7 repelling beads joined by 7 springs

Classical beads a to g move in three dimensions. Each of the springs ab, bc, bg, cd, de, df, fg has the energy r²/2, and each of the 21 pairs of beads adds 1/r, r being their distance. Springs can cross. Enclose the lowest energy E₀.

Bounds are rounded outwards (lower ones down, upper ones up), the best c down, and energies in other dimensions up. Gaps come from the printed bounds.

For any w > 0, 1/r ≥ m(w) − wr²/2 with m = (3/2)w^(1/3), and equality at w = 1/r³. Giving each pair a weight w leaves Σ m(w) plus a quadratic form in the positions, with the matrix Ω = L − L(w), where L is the springs' graph Laplacian and L(w) that of the weights. So Ω ⪰ 0 proves E₀ ≥ Σ m(w).

Equal weights. The degrees are 1, 3, 2, 3, 1, 2, 2, and det(λ − L) = λ(λ − 1)(λ² − 6λ + 7)(λ³ − 7λ² + 13λ − 5). Its lowest nonzero root, 0.5188, must cover the eigenvalue 7w of L(w), so w = 0.07411 (rounded down) and E₀ ≥ 13.23.

Paths. There are 7, 9, 4, 1 pairs at graph distances D = 1, 2, 3, 4. Try w = c/D³. By Cauchy–Schwarz a pair's r² is at most D times the sum of r² along a shortest path, so it loads each spring there by c/D², shared equally among such paths. The loads, divided by c, are
bc cd: 1 + 3/4 + 2/9 + 1/16 = 2.0347
bg df: 1 + 3/4 + 1/9 = 1.8611
ab de: 1 + 2/4 + 2/9 + 1/16 = 1.7847
fg: 1 + 2/4 + 2/9 = 1.7222
Loads up to 1 keep Ω ⪰ 0, so c ≈ 0.4915. The unrounded c gives m ≈ 1.1837, 0.5919, 0.3946, 0.2959 and E₀ ≥ 15.48. Testing Ω directly allows c = 0.5713, for 16.28.

Free weights. E is convex in the Gram matrix of the beads, so its minimum in 6 dimensions is easy to find, and its unrounded distances give the best w, here rounded down.
pairs | D | r | w | m
ab de | 1 | 1.221 | 0.549 | 1.2282
bc cd | 1 | 1.316 | 0.439 | 1.1400
bg df | 1 | 1.269 | 0.488 | 1.1809
fg | 1 | 1.212 | 0.562 | 1.2379
ac ce | 2 | 2.374 | 0.0747 | 0.6317
ag ef | 2 | 2.291 | 0.0831 | 0.6546
bd | 2 | 2.386 | 0.0736 | 0.6286
bf dg | 2 | 2.122 | 0.104 | 0.7054
cf cg | 2 | 1.786 | 0.175 | 0.8390
ad be | 3 | 3.574 | 0.0219 | 0.4197
af eg | 3 | 3.313 | 0.0274 | 0.4522
ae | 4 | 4.729 | 0.00945 | 0.3171
Ω has the diagonal 0.234, 1.325, 0.623, 1.325, 0.234, 0.561, 0.561, and exact elimination finds only the positive pivots 0.234, 0.457, 0.218, 0.311, 0.004, 0.008. So E₀ ≥ 16.687. Weights of 14 digits (<0.01 s) give 16.697426, and with the best of 150 descents in 3D,
16.697426 ≤ E₀ ≤ 16.697427.

Relative to the upper bound, the gap is 21% with equal weights, 7.3% with paths, 2.5% with the best c and under 0.0001% with free weights. The relaxed optimum spans 2 dimensions (numerically), with Σx² = 14.8, 2.93 along its principal axes. In a ground state the form ½ Σ Ω_ij x_i·x_j of the 14-digit weights can't exceed their gap, 1×10⁻⁶. Past its lowest 3, the eigenvalues of that Ω exceed 0.26, so the squared distances from a plane sum to at most 8×10⁻⁶. In 1D the best found is 19.073.